One biased qubit and three modes with longitudinal, transverse and anisotropic coupling

With Pauli matrices X, Y, Z and untruncated oscillators a, b and c, in units of a's quantum,
H = 0.1X + 0.5Z + a†a + 2b†b + 0.5c†c + Z(a + a†) + 0.4X(b + b†) + [(0.5X + 0.25iY)c† + h.c.].
Bound the ground energy E from below, by sums of squares and by constraints on the ground state's moments.

Bounds are rounded outwards (lower ones down, upper ones up). Gaps and percentages come from the printed numbers, unless stated otherwise.

H is real. A Ritz state with up to 12 quanta gives E ≤ −1.65520301, which is S ≈ 1.15 below the uncoupled level at −0.510. Dropping the squares A†A with A = Z + a, 2A†A with A = 0.2X + b and 0.5A†A with A = X + 0.5iY + c leaves −1.705 + 0.1X + Z, so E ≥ −2.7100, a gap of 0.92 S.

Any other squares A†A may be dropped too, if what remains acts on the qubit alone. Letting A combine a, a†, b, b†, c, c† and qubit operators of the same symmetry gives −2.0384, closing 64% of that gap. Further terms in A, the best pair first, with the runners-up in brackets:
iYa and iYa†: −1.7497, 91% closed (in their place, the pair with iYc would reach about −1.7737 and that with Xa −1.8498).
Xa and Xa†: −1.6708, 99% closed (in their place, the pair with Zc would reach about −1.7015 and that with Xc −1.7314).
Zc and Zc†: −1.6586, 99.7% closed (in their place, the pair with Zb would reach about −1.6682 and that with Xc −1.6706).

Pruned and rounded, such a certificate is H = R + Σ Qᵢⱼvᵢ†vⱼ, with Q positive semidefinite and given by its lower triangle:
v = (X, iY, Z, b, b†, c, c†, iYa, iYa†),
Q = [1.3; −0.25, 0.29; −0.04, 0.05, 0.02; 0.27, −0.04, 0.01, 1.98; 0.13, −0.04, −0.01, 0, 0.02; 0.19, 0.1, 0.03, −0.04, 0, 0.38; 0.31, −0.15, −0.03, 0, 0.04, 0, 0.12; −0.85, −0.02, 0, −0.01, −0.09, −0.03, −0.14, 0.92; −0.15, 0.02, 0, −0.09, −0.01, −0.14, −0.03, 0, 0.08].
Expanding reproduces H's terms with oscillators, for example:
Za: 0.85 + 0.15 = 1
Xb: 0.27 + 0.13 = 0.4
Xc: 0.19 + 0.31 = 0.5
iYc: −0.1 − 0.15 = −0.25
a†a: 0.92 + 0.08 = 1
b†b: 1.98 + 0.02 = 2
c†c: 0.38 + 0.12 = 0.5
a: −0.02 + 0.02 = 0
iYb: 0.04 − 0.04 = 0
Zb: 0.01 − 0.01 = 0
What remains is R = −1.83, so E ≥ −1.83. This short version closes 83% of the first gap.

Allowing every A that is linear in the oscillators is the same as minimizing ⟨H⟩ over moments of degree 2 with all ⟨A†A⟩ ≥ 0, and gives −1.6579. An eigenstate also has ⟨[H, O]⟩ = 0, which that optimum violates. Of the most violated cases, these four gain most, with shares from unrounded bounds:
[H, Za] = −1 − 0.2iYa − Za − 0.8i(Yab + Yb†a) + 0.5(Xac − Xc†a) − i(Yac + Yc†a) has the mean 0.017. Imposed alone, it closes 5.2% of what is left.
[H, Xb] = −0.4 − 2Xb + iYb + 2i(Yab + Ya†b) − 0.5(Zbc − Zc†b) has the mean 0.027. Imposed alone, it closes 3.4% of what is left.
[H, iYc] = 0.25 − 0.5Z + Xc − 0.5iYc − 0.2Zc + 2(Xac + Xa†c) − 0.8(Zbc + Zb†c) − Zc² − Zc†c has the mean 0.027. Imposed alone, it closes 3.1% of what is left.
[H, iYb] = −0.4Z + Xb − 2iYb − 0.2Zb + 2(Xab + Xa†b) − 0.8(Zb² + Zb†b) − Zbc − Zc†b has the mean −0.020. Imposed alone, it closes 1.8% of what is left.
A ground state has ⟨O†[H, O]⟩ ≥ 0 as well, since O cannot lower its energy. The cases that limit the fourth moments are
O = a²: ⟨2Za†²a + 2a†²a²⟩ ≤ 0.
O = ab: ⟨0.4Xa†b†a + Za†b†b + 3a†b†ab⟩ ≤ 0.
O = ac: ⟨0.5Xa†c†a + 0.25iYa†c†a + Za†c†c + 1.5a†c†ac⟩ ≤ 0.
O = b²: ⟨0.8Xb†²b + 4b†²b²⟩ ≤ 0.
O = bc: ⟨0.5Xb†c†b + 0.25iYb†c†b + 0.4Xb†c†c + 2.5b†c†bc⟩ ≤ 0.
O = c²: ⟨Xc†²c + 0.5iYc†²c + c†²c²⟩ ≤ 0.

In the table O runs over the products whose commutator fits the degree, and ⟨Oᵢ†[H, Oⱼ]⟩ is a positive matrix.
constraints | moments | lower bound | gap/S | time
degree 2: squares | 59 | −1.6579 | 0.0023 | 20 ms
and [H, O] | 59 | −1.6569 | 0.0015 | 20 ms
and O†[H, O] | 59 | −1.6569 | 0.0015 | 30 ms
degree 4: squares alone | 429 | −1.6579 | 0.0023 | 0.4 s
and O†[H, O] for O = a², ab, ac, b², bc, c² | 429 | −1.65557 | 3.2e-4 | 0.4 s
and [H, O] | 429 | −1.65537 | 1.5e-4 | 0.5 s
and O†[H, O] | 429 | −1.65520314 | 1.1e-7 | 0.9 s
Squares of degree 4 alone gain nothing, as their quartic terms cannot cancel. The solver's residuals are bounded with the ground state's ‖aᵏψ‖ ≤ 1, ‖bᵏψ‖ ≤ 0.2ᵏ and ‖cᵏψ‖ ≤ 1.5ᵏ, which follow from taking those powers for O. Maximizing ⟨H⟩ under the last row's constraints gives E ≤ −1.655186 with no trial state.

With ⟨H⟩ held below the Ritz bound, the sixth row encloses these moments of the equal mixture of ground states:
moment | first row's optimum (uncertified) | proved
⟨X⟩ | −0.089 | [−0.0885, −0.0878]
⟨Z⟩ | −0.905 | [−0.9169, −0.9160]
⟨Za⟩ | −0.874 | [−0.8787, −0.8779]
⟨Xb⟩ | −0.075 | [−0.0723, −0.0721]
⟨Xc⟩ | −0.201 | [−0.1958, −0.1950]
⟨iYc⟩ | 0.144 | [0.1435, 0.1439]
⟨a²⟩ | 0.874 | [0.8779, 0.8787]
⟨a†a⟩ | 0.841 | [0.851, 0.853]
⟨b†b⟩ | 0.007 | [0.0064, 0.0067]